Gap at charge neutrality of a Dirac cone in a rectangular superlattice with plane group p2mg

In the infinite plane, H = σ·p + U + mσz with p = −i∇ and

U = 0.6 C₁ − 0.8 C₂
m = 0.1
C₁ = cos y
C₂ = sin x sin y

The coordinates are the phases of the reciprocal basis vectors b₁ and b₂, the second anticlockwise of the first, and energies are in units of ħ|b₁| times the cone's velocity. Reciprocal vectors G = (h, j) have integer entries, and |G|² = h² + 2j². Number the bands in order as …, −1, 1, …, continuing from the bare cones. Bound Δ = min E₁(k) − max E₋₁(k).

Bounds, including those on ‖W‖ and |k| below, are rounded outwards (lower ones down, upper ones up). Percentages and bounds on Δ come from the printed numbers.

Subdivision bounds the two entries of W = U + mσz: −0.91 ≤ 0.1 + 0.6 C₁ − 0.8 C₂ ≤ 1.11 and −1.11 ≤ −0.1 + 0.6 C₁ − 0.8 C₂ ≤ 0.91. So ‖W‖ ≤ 1.11.

H has no lowest level, so a truncated matrix A gives no bound by itself. In the window |E| < 0.75, and for |k| ≤ 0.867, an omitted wave keeps a margin d = |G| − 0.867 − 1.11 − 0.75. If every d is positive, the omitted block of H − E has an inverse between ±1/d, even while W is being switched on. So by the Schur complement, with N states kept, bands −1 and 1 lie between levels N/2 and N/2 + 1 of A − R and the same levels of A + R, where R = Σ W|p⟩⟨p|W/d over the omitted states. A bound counts only if it falls inside the window. Where a coarse search puts the edges:

states | least d | E₋₁ at Γ, in A | certified | E₁ at Γ, in A | certified
22 | (√6 − 0.867) − 1.86 ≈ −0.28 | −0.0748 | no bound | 0.0748 | no bound
46 | (√11 − 0.867) − 1.86 ≈ 0.59 | −0.0731 | [−0.0759, −0.0702] | 0.0731 | [0.0702, 0.0759]
94 | (√22 − 0.867) − 1.86 ≈ 1.96 | −0.07298 | [−0.07308, −0.07288] | 0.07298 | [0.07288, 0.07308]
170 | (√38 − 0.867) − 1.86 ≈ 3.44 | −0.07297 | [−0.07297, −0.07296] | 0.07297 | [0.07296, 0.07297]

In A, E₋₁ is too low with 22, 46 or 94 states, and E₁ is too high with 22, 46 or 94 states. The lattice's symmetries, with the spin turned to match and time reversed for each reflection, leave 1/4 of the zone, a quadrilateral with corners Γ = (0, 0), X = (1/2, 0), Y = (0, 1/2) and S = (1/2, 1/2).

k | bare cones | E₋₁ | E₁
Γ | 0, 0 | [−0.073, −0.072] | [0.072, 0.073]
X | −0.50, 0.50 | [−0.390, −0.389] | [0.389, 0.390]
Y | −0.71, 0.71 | [−0.624, −0.623] | [0.623, 0.624]
S | −0.87, 0.87 | [−0.651, −0.650] | [0.650, 0.651]

A is affine in k. On a triangle, the top Ritz value of A + R in the centre's states up to band −1 is convex, and so greatest at a corner. Six triangles give E₋₁ ≤ −0.019:

corners | top Ritz value there
Γ, (0, 1/4), (1/4, 1/4) | −0.019, −0.327, −0.369
Γ, (1/4, 0), (1/4, 1/4) | −0.025, −0.159, −0.357
(0, 1/4), Y, (1/4, 1/4) | −0.337, −0.614, −0.356
(1/4, 0), X, (1/4, 1/4) | −0.187, −0.354, −0.311
(1/4, 1/4), Y, S | −0.379, −0.583, −0.606
(1/4, 1/4), X, S | −0.371, −0.271, −0.608

For E₁, add to A − R a large multiple of the projector on the centre's states up to band −1. By its rank, the least eigenvalue is still at most the level that bounds E₁. That is concave, and so least at a corner. Six triangles give E₁ ≥ 0.019:

corners | least eigenvalue there
Γ, (0, 1/4), (1/4, 1/4) | 0.019, 0.327, 0.369
Γ, (1/4, 0), (1/4, 1/4) | 0.025, 0.159, 0.357
(0, 1/4), Y, (1/4, 1/4) | 0.337, 0.614, 0.356
(1/4, 0), X, (1/4, 1/4) | 0.187, 0.353, 0.311
(1/4, 1/4), Y, S | 0.379, 0.582, 0.606
(1/4, 1/4), X, S | 0.371, 0.271, 0.607

Conversely, E₋₁ ≥ −0.0729699 at Γ and E₁ ≤ 0.0729699 there too, so Δ ≤ 0.1459398. The slack is the distance to that, as a share of its size. Now bisect the worst cell repeatedly, each half keeping its parent's bound if that is better.

triangles | max E₋₁ ≤ | min E₁ ≥ | Δ ≥ | slack | time
6 + 6 | −0.019 | 0.019 | 0.038 | 74% | 0.5 s
24 + 24 | −0.0721 | 0.0721 | 0.1442 | 1.2% | 2.4 s
100 + 100 | −0.0729695 | 0.0729695 | 0.1459390 | 0.00055% | 11 s

So 0.1459390 ≤ Δ ≤ 0.1459398. Discarding the cells whose bounds rule them out puts the maximum within 0.00085 of Γ and the minimum within 0.00085 of Γ, up to symmetry.